A particle in a floor plan of ten rectangles

A B C ·
D E F ·
G H I J

The columns are 1, 2, 1 and 2 wide, and the rows, from the top, 1, 1 and 1 high. Bound the lowest eigenvalue λ of the continuum −∇² in the lettered region, with ψ = 0 on its walls. Then bound the probabilities of some well-occupied rectangles.

Bounds, including those on probabilities, are rounded outwards (lower ones down, upper ones up). Gaps and the probabilities' ranges come from the printed bounds.

Enlarging the region lowers λ, so the enclosing 6×3 box gives λ ≥ π²(1/36 + 1/9) ≥ 1.370. Rounding it into a disc of the same area 14 also lowers it (Faber–Krahn), so λ ≥ 2.4048²π/14 ≥ 1.297. Along a wall-to-wall chord of length ℓ, the kinetic energy is at least π²/ℓ² per unit probability. Summed over the axis-parallel chords through a point, 1/ℓ² is 1/36 + 1/9 = 5/36 in G, H and I; 1/16 + 1/9 = 25/144 in A, B, C, D, E and F; 1/36 + 1 = 37/36 in J. So λ ≥ 5π²/36 ≥ 1.370.

The inscribed 4×3 rectangle ABCDEFGHI gives λ ≤ 25π²/144 ≤ 1.714. A better trial state mixes the normalized ground states of two rectangles, each extended by zero: u₁ on ABCDEFGHI (4×3, level 1.714) and u₂ on GHIJ (6×1, level 10.15). Where they overlap, (∫uᵢuⱼ, ∫∇uᵢ·∇uⱼ) is (0.290, 0.398) for u₁u₂. These are rounded to the safe side, and ψ = 100u₁ + u₂ has ∫ψ² ≥ 10059 and ∫|∇ψ|² ≤ 17229.75, so λ ≤ 1.713.

Hersch's method gives each shared edge its own number p, and adds p∫ψ² over that edge to the energy on one side and −p∫ψ² on the other, which changes nothing in total. Each rectangle then separates into intervals with these Robin coefficients at their ends (∞ at walls), and λ is at least the lowest rectangle's level. The table gives each interval's two coefficients and its ground state, with rounded constants and coordinates measured within the rectangle, and adds up the exact levels, each rounded down.

rectangle | x ends: ground state | y ends: ground state | level ≥
A | (∞, −0.795): sin(0.768x) | (−0.6, ∞): sin(1.05(1−y)) | 0.5903 + 1.1083 = 1.6986
B | (0.795, 0.777): cos(0.786x − 0.79) | (−0.61, ∞): sin(1.04(1−y)) | 0.6171 + 1.0827 = 1.6998
C | (−0.777, ∞): sin(0.800(1−x)) | (−0.619, ∞): sin(1.03(1−y)) | 0.6399 + 1.0596 = 1.6995
D | (∞, −0.79): sin(0.777x) | (0.606, 0.6): cos(1.05y − 0.53) | 0.6041 + 1.0939 = 1.6980
E | (0.79, 0.726): cos(0.774x − 0.80) | (0.601, 0.61): cos(1.05y − 0.52) | 0.5995 + 1.0980 = 1.6975
F | (−0.726, ∞): sin(0.882(1−x)) | (0.391, 0.619): cos(0.960y − 0.39) | 0.7783 + 0.9210 = 1.6993
G | (∞, −0.789): sin(0.779x) | (∞, −0.606): sin(1.05y) | 0.6069 + 1.0930 = 1.6999
H | (0.789, 0.706): cos(0.770x − 0.80) | (∞, −0.601): sin(1.05y) | 0.5927 + 1.1058 = 1.6985
I | (−0.706, 2.858): sin(0.279(1−x) + 0.097) | (∞, −0.391): sin(1.27y) | 0.0780 + 1.6198 = 1.6978
J | (−2.858, ∞): sinh(2.86(2−x)) | (∞, ∞): sin(πy) | −8.1679 + 9.8696 = 1.7017

Hence λ ≥ 1.6975, set by E. Subdividing tightens this. Each row below uses the optimal p on its grid for the lower bound, and Rayleigh–Ritz with piecewise biquadratic functions for the upper one. Graded parts grow as 1:3:5:… from both ends.

parts per side | numbers p | functions | lower | upper | gap/upper | time
1 | 13 | 27 | 1.6983 | 1.7088 | 0.61% | 8 ms
2 equal | 66 | 133 | 1.7007 | 1.7054 | 0.28% | 20 ms
4 equal | 292 | 585 | 1.7026 | 1.7048 | 0.13% | 40 ms
8 equal | 1224 | 2449 | 1.70357 | 1.70453 | 0.056% | 0.1 s
8 graded | 1224 | 2449 | 1.70400 | 1.70444 | 0.026% | 0.1 s
16 graded | 5008 | 10017 | 1.70429 | 1.70442 | 0.0076% | 0.7 s

The certificate's 1.6975 closes 98% of the gap between the chords' 1.370 and the upper bound 1.70442.

Add a potential ±v where the ground state has probability P. As a trial state it gives λ(±v) ≤ λ ± vP, so with λ ≤ 1.70442, Hersch's lower bounds on λ(+v) and λ(−v) confine P.

place | v | λ(+v) ≥ | λ(−v) ≥ | proved range of P | best trial state
E | 0.1 | 1.75351 | 1.65442 | 49.0% to 50.0% | 49.6%
H | 0.1 | 1.72001 | 1.68797 | 15.5% to 16.5% | 16.0%
B | 0.1 | 1.71982 | 1.68816 | 15.4% to 16.3% | 15.8%
F | 0.1 | 1.70990 | 1.69834 | 5.4% to 6.1% | 5.8%